The spin of four strongly repelling electrons on a seven-site cluster with 15 bonds

The seven sites have one orbital each, and the 15 bonds are 1–2–…–7, 1–7, 2–5, 2–6, 3–5, 3–6, 3–7, 4–6, 4–7 and 5–7. The Hamiltonian is H = −t Σ hᵢⱼ + U Σ nᵢ↑nᵢ↓, where hᵢⱼ = Σσ (c†ᵢσ cⱼσ + h.c.) hops along a bond. Here t = −1, so energies are in units of |t|.

This finite Hubbard model holds four electrons, and E(S) is its lowest energy with total spin S. Which spin does the ground state have at large U, and from which U on can that be proved?

Each U that suffices for the proof is rounded up, and any U up to which a trial state wins is rounded down. Ratios come from the printed numbers.

The one-electron levels are −2.3116, −1.1943, −1 (twice), 0.2118, 0.7535 and 4.5407. The fully polarized state fills the lowest four, for an energy of −5.5059 at any U. Let T be the hopping, P project on states with no doubly occupied site, and Q = 1 − P. At U = ∞ only PTP is left.

S | multiplets in P | in Q | lowest of T | lowest of PTP
0 | 70 | 126 | −7.0118 | −5.1980
1 | 105 | 105 | −6.8175 | −5.3373
2 | 35 | 0 | −5.5059 | −5.5059

The quintet wins at U = ∞, and since that state feels no repulsion, its energy E* ≈ −5.5059 is an upper bound at every U. For another spin, let γ be the height of PTP above E*, and κ the depth of T below E*, so that Q(H − E*)Q ≥ U − κ. With B = QTP, the Schur complement shows that this spin lies above E* once U > κ + ‖B(PTP − E*)⁻¹B†‖, and more crudely once U > κ + ‖B‖²/γ. For S = 1 the crude value is about 1.3116 + 21.59/0.1686. Keeping all of QHQ gives the exact U at which the spin passes E*. Each value is rounded up and verified (0.05 s in all), and covers every larger U.

S | κ | γ | ‖B‖² | U that suffices: crude | with the resolvent | with all of QHQ
0 | 1.5059 | 0.3079 | 24.49 | 81.1 | 18.9 | 14
1 | 1.3116 | 0.1686 | 21.59 | 130 | 27.3 | 22.6

So the ground state is a quintet for every U ≥ 22.6. The crude test asks for 5.8 times that, and the resolvent for 1.21 times. A trial state with S = 1 beats E* at U = 22.5 and below. Uncertified values of E(S) − E*, for the spins that depend on U, are:

U | S = 0 | S = 1
1 | −0.976 | −0.990
2 | −0.747 | −0.765
5 | −0.361 | −0.404
10 | −0.099 | −0.173
20 | 0.083 | −0.020
50 | 0.212 | 0.089
100 | 0.259 | 0.128

Other electron numbers N < 7 go the same way.

N | E* | other S | κ | γ | ‖B‖² | U with the resolvent | with all of QHQ
2 | −3.7419 (S = 0) | 1 | −0.2360 | 0.2360 | 0.00 | 0 | 0
3 | −4.6121 (S = 1/2) | 3/2 | −0.1062 | 0.1062 | 0.00 | 0 | 0
5 | −5.6660 (S = 3/2) | 1/2 | 2.3458 | 0.5984 | 25.66 | 17.9 | 12.6
5 | the same | 5/2 | −0.3719 | 0.3719 | 0.00 | 0 | 0
6 | −4.5407 (S = 3) | 0 | 4.4711 | 1.1697 | 28.59 | 15 | 8.88
6 | the same | 1 | 4.4711 | 0.3851 | 25.14 | 26.3 | 20.5
6 | the same | 2 | 3.0650 | 0.0624 | 17.74 | 74.7 | 70.7